Ground state of a quantum tree with seven Dirichlet ends

The wires are AB, BC, BD, CE, EF, EH, FI, CO, FO, HO, IO of length 1; DG, HJ, DO, JO of length 2; JK, IO of length 3. On each, the Hamiltonian is −d²/dx². At an end marked O, ψ = 0. At the vertices A to K, ψ is continuous and its outgoing slopes add up to zero. Bound the lowest level λ₁.

Bounds are rounded outwards (lower ones down, upper ones up), and the tabulated energies are rounded up. Gaps come from the printed bounds.

The total length is 25, and cutting AB, DG or JK would isolate a part from O, so rearrangement onto an interval with one free end gives λ₁ ≥ π²/2500 ≥ 0.00394.

The torsion function w solves −w″ = 1. Its vertex values, named after the vertices, obey Σ(own − neighbour's)/ℓ = Σℓ/2, summed over a vertex's wires, of lengths ℓ:

2A − 2B = 1
−2A + 6B − 2C − 2D = 3
−2B + 6C − 2E = 3
−2B + 4D − G = 5
−2C + 6E − 2F − 2H = 3
−2E + 6F − 2I = 3
−D + G = 2
−2E + 5H − J = 4
−6F + 14I = 15
−3H + 8J − 2K = 21
−2J + 2K = 9

So (A, B, C, D, E, F, G, H, I, J, K) = (3690, 3411, 2130, 3576, 2142, 1391, 4692, 2068, 1194, 3824, 6335)/558.

wire | ℓ | w, with x from the first end | maximum | ∫w | ∫w²
AB | 1 | 205/31 − x²/2 | 205/31 at A | 6.45 | 41.6
BC | 1 | 379/62 − 167x/93 − x²/2 | 6.113 at B | 5.05 | 25.9
BD | 1 | 379/62 + 74x/93 − x²/2 | 6.429 at x = 74/93 | 6.34 | 40.3
CE | 1 | 355/93 + 97x/186 − x²/2 | 3.953 at x = 97/186 | 3.91 | 15.3
DG | 2 | 596/93 + 2x − x²/2 | 8.409 at G | 480/31 | 120.6
EF | 1 | 119/31 − 236x/279 − x²/2 | 119/31 at E | 3.25 | 10.7
EH | 1 | 119/31 + 205x/558 − x²/2 | 3.906 at x = 205/558 | 3.86 | 14.9
FI | 1 | 1391/558 + 41x/279 − x²/2 | 2.504 at x = 41/279 | 2.40 | 5.8
HJ | 2 | 1034/279 + 718x/279 − x²/2 | 6.853 at J | 348/31 | 64.7
JK | 3 | 1912/279 + 3x − x²/2 | 11.353 at K | 29.56 | 296.6
CO | 1 | 355/93 − 617x/186 − x²/2 | 3.817 at C | 1.99 | 5.2
DO | 2 | 596/93 − 205x/93 − x²/2 | 6.409 at D | 7.08 | 31.9
FO | 1 | 1391/558 − 556x/279 − x²/2 | 2.493 at F | 1.33 | 2.3
HO | 1 | 1034/279 − 1789x/558 − x²/2 | 3.706 at H | 1.94 | 4.9
IO | 3 | 199/93 + 439x/558 − x²/2 | 2.449 at x = 439/558 | 5.46 | 11.4
IO | 1 | 199/93 − 305x/186 − x²/2 | 2.140 at I | 1.15 | 1.7
JO | 2 | 1912/279 − 677x/279 − x²/2 | 6.853 at J | 7.52 | 36.1

For a positive function, the least value of −w″/w is a lower bound (Barta), so λ₁ ≥ 1/max w ≥ 0.08808. As a trial state, w gives λ₁ ≤ ∫w/∫w² ≈ 114.0/729.9, at most 0.1562.

A bound on λ₂ comes from the trace of the Green function. Between vertices it is the inverse R of the conductance matrix, and 279R has the lower triangle

A: 576
B: 297 297
C: 117 117 156
D: 198 198 78 318
E: 54 54 72 36 162
F: 21 21 28 14 63 133
G: 198 198 78 318 36 14 876
H: 24 24 32 16 72 28 16 156
I: 9 9 12 6 27 57 6 12 144
J: 12 12 16 8 36 14 8 78 6 318
K: 12 12 16 8 36 14 8 78 6 318 1155

Setting ψ = 0 at all vertices lowers no level, and reduces Σ1/λₙ by T = Σℓ(Rᵤᵤ + Rᵤᵥ + Rᵥᵥ)/3 = (1170 + 570 + 813 + 390 + 3024 + 358 + 390 + 334 + 1104 + 5373 + 156 + 636 + 133 + 156 + 432 + 144 + 636)/837 = 5273/279. It leaves the lowest levels π²/9 and π²/9. So 1/λ₁ ≤ T + 9/π², or λ₁ ≥ 0.05047, and 1/λ₂ ≤ T + 18/π² − 1/0.1562, or λ₂ ≥ 0.0698. That fails to clear 0.1562.

Grounding one more vertex (ψ = 0 there) gives a lowest level of at most λ₂. The new torsion function peaks at 11.22 for A, 11.11 for B, 285/26 for C, 11.19 for D, 21/2 for E, 11.09 for F, 11.28 for G, 19/2 for H, 11.26 for I, 8.236 for J and 8.330 for K. With J grounded it has A = 3031/477, B = 5585/954, C = 4969/1431, D = 8924/1431, E = 487/159, F = 6271/2862, G = 11786/1431, H = 322/159, I = 959/477, K = 9/2 and peaks at G, so Barta gives λ₂ ≥ 0.121.

With more digits, the energy of w is 113.99/729.91 ≈ 0.15617, and its variance is 25/729.91 − 0.15617² ≈ 0.00986. Temple's inequality needs λ₂ above that energy, so 0.121 is of no use with w. Each further step solves −v″ = w and replaces w by v. The table gives its energy and variance, and Temple's bound both with λ₂ ≥ 0.121 and with λ₂ ≥ 0.174, which an exact count of levels proves.

step | upper | variance | lower, with 0.121 | with 0.174 | smaller gap/upper | time so far
1 | 0.1562 | 0.00986 | no bound | no bound | – | <1 ms
2 | 0.1371 | 0.000725 | no bound | 0.1174 | 14% | 2 ms
3 | 0.1325 | 0.000237 | no bound | 0.1267 | 4.4% | 5 ms
4 | 0.13021 | 0.00013 | no bound | 0.1272 | 2.3% | 8 ms

With the bound on λ₂ at 1.34 times the last energy, this converges slowly. On a wire of length ℓ, a solution of energy k² is fixed by its end values, which allows an exact count. The number of levels below k² is Σ⌊kℓ/π⌋ plus the number of negative Gaussian pivots of the vertex matrix with diagonal Σ cot kℓ and off-diagonals −1/sin kℓ.

Here every kℓ is below π, so only the pivots count.

k | pivots, A to K | count
0.3568 | 2.68, 4.99, 6.41, 2.93, 6.58, 6.80, 0.332, 4.93, 4.63, 2.38, 0.00030 | 0
0.3569 | 2.68, 4.99, 6.40, 2.93, 6.58, 6.80, 0.332, 4.93, 4.63, 2.38, −0.00022 | 1

The count alone gives 0.127306 ≤ λ₁ ≤ 0.127378.